Width of the third band of the optical superlattice −4 cos 2x + 4 cos 4x

An atom on the infinite line has H = −d²/dx² + V with V = −4 cos 2x + 4 cos 4x, of period π, in recoil units. Bound the width of band 3, counting the lowest as 1.

Bounds are rounded outwards (lower ones down, upper ones up). Percentages, and bounds on the width for this V, come from the printed numbers.

V is even, so by Floquet theory gap n lies between the levels aₙ and bₙ that grow out of cos nx and sin nx. Band 3 runs from max(a₂, b₂) to min(a₃, b₃), and bounding all four as below shows that these are a₂ and a₃. Subdividing the period proves V ≥ v = −4.51, against −8 from the amplitudes alone.

a₂ is the second level among 1, cos 2x, cos 4x, …, where
V × 1 = −4 cos 2x + 4 cos 4x
V cos 2x = −2 + 2 cos 2x − 2 cos 4x + 2 cos 6x
V cos 4x = 2 − 2 cos 2x − 2 cos 6x + 2 cos 8x
Twice the mean of f(H − E)g, for f and g up to cos 4x, is the matrix

  [−2E, −4, 4]
  [−4, 6 − E, −2]
  [4, −2, 16 − E]

At E = 6.3 its pivots in Gaussian elimination (exact in sign) are −12.6, 0.970 and −0.0545. As two are negative, min–max gives a₂ < 6.3. On the omitted waves H − E ≥ q² + v − E, where q ≥ 6 is the wave number. So the Schur complement is at least the matrix minus Σ uuᵀ/(q² + v − E), with u each wave's column of couplings. For the lower bound take E = 6.22:

omitted | u | denominator
cos 6x | (0, 2, −2) | 36 − 4.51 − 6.22 = 25.27
cos 8x | (0, 0, 2) | 64 − 4.51 − 6.22 = 53.27

The entries that change are
(2, 2): −0.22 − 4/25.27 ≈ −0.37829
(2, 3): −2 + 4/25.27 ≈ −1.84171
(3, 3): 9.78 − 4/25.27 − 4/53.27 ≈ 9.54662

The pivots become −12.4, 0.908 and 0.0565. As only one is negative, a₂ ≥ 6.22.

a₃ is the second level among cos x, cos 3x, cos 5x, …, where
V cos x = −2 cos x + 2 cos 5x
V cos 3x = −2 cos 5x + 2 cos 7x
V cos 5x = 2 cos x − 2 cos 3x − 2 cos 7x + 2 cos 9x
Up to cos 5x the matrix is

  [−1 − E, 0, 2]
  [0, 9 − E, −2]
  [2, −2, 25 − E]

At E = 8.76 its pivots are −9.76, 0.240 and −0.0168. As two are negative, a₃ < 8.76. For the lower bound take E = 8.67:

omitted | u | denominator
cos 7x | (0, 2, −2) | 49 − 4.51 − 8.67 = 35.82
cos 9x | (0, 0, 2) | 81 − 4.51 − 8.67 = 67.82

The entries that change are
(2, 2): 0.33 − 4/35.82 ≈ 0.21833
(2, 3): −2 + 4/35.82 ≈ −1.88833
(3, 3): 16.33 − 4/35.82 − 4/67.82 ≈ 16.15935

The pivots become −9.67, 0.218 and 0.241. As only one is negative, a₃ ≥ 8.67.

So 2.37 ≤ a₃ − a₂ ≤ 2.54. With other numbers of waves in each sector:

waves | a₂ | a₃ | uncertainty/width | time
2 | [5.6, 7.2] | [8.56, 9.01] | 84% | 2 ms
3 | [6.223, 6.296] | [8.673, 8.760] | 6.5% | 2 ms
4 | [6.2321, 6.2395] | [8.6820, 8.6836] | 0.37% | 2 ms
5 | [6.232740, 6.232795] | [8.682104, 8.682163] | 0.0047% | 2 ms
6 | [6.2327420, 6.2327461] | [8.68210665, 8.68210732] | 0.00019% | 2 ms

The width therefore lies in [2.44936055, 2.44936532], about 49% of the free value 9 − 4. Against a₃ ≈ 8.68211, the upper bound from three waves, 8.75977, is 0.07766 too high and the lower one, 8.67312, is 0.00899 too low. Using the smallest denominator throughout would leave it 0.00967 too low. Aronszajn's projection of V − v on the same waves leaves it 0.00588 too low.

A band's Wannier function is centred on x = 0 if its two edges have the same parity, and on π/2 otherwise (Kohn, Zak). Certified with up to 24 waves, and rounded outwards:

band | bottom | top | centre
1 | a₀ ≥ −1.37 | a₁ ≤ −1.15 | 0
2 | b₁ ≥ 0.94 | b₂ ≤ 1.64 | 0
3 | a₂ ≥ 6.23 | a₃ ≤ 8.69 | 0
4 | b₃ ≥ 10.45 | b₄ ≤ 15.97 | 0
5 | a₄ ≥ 16.70 | a₅ ≤ 25.14 | 0

Changing one amplitude:

amplitude of cos 4x | width of band 3
−4 | [3.21, 3.22]
0 | [3.96, 3.97]
2 | [3.10, 3.11]
4 | [2.44, 2.45]
8 | [1.62, 1.63]
12 | [1.23, 1.24]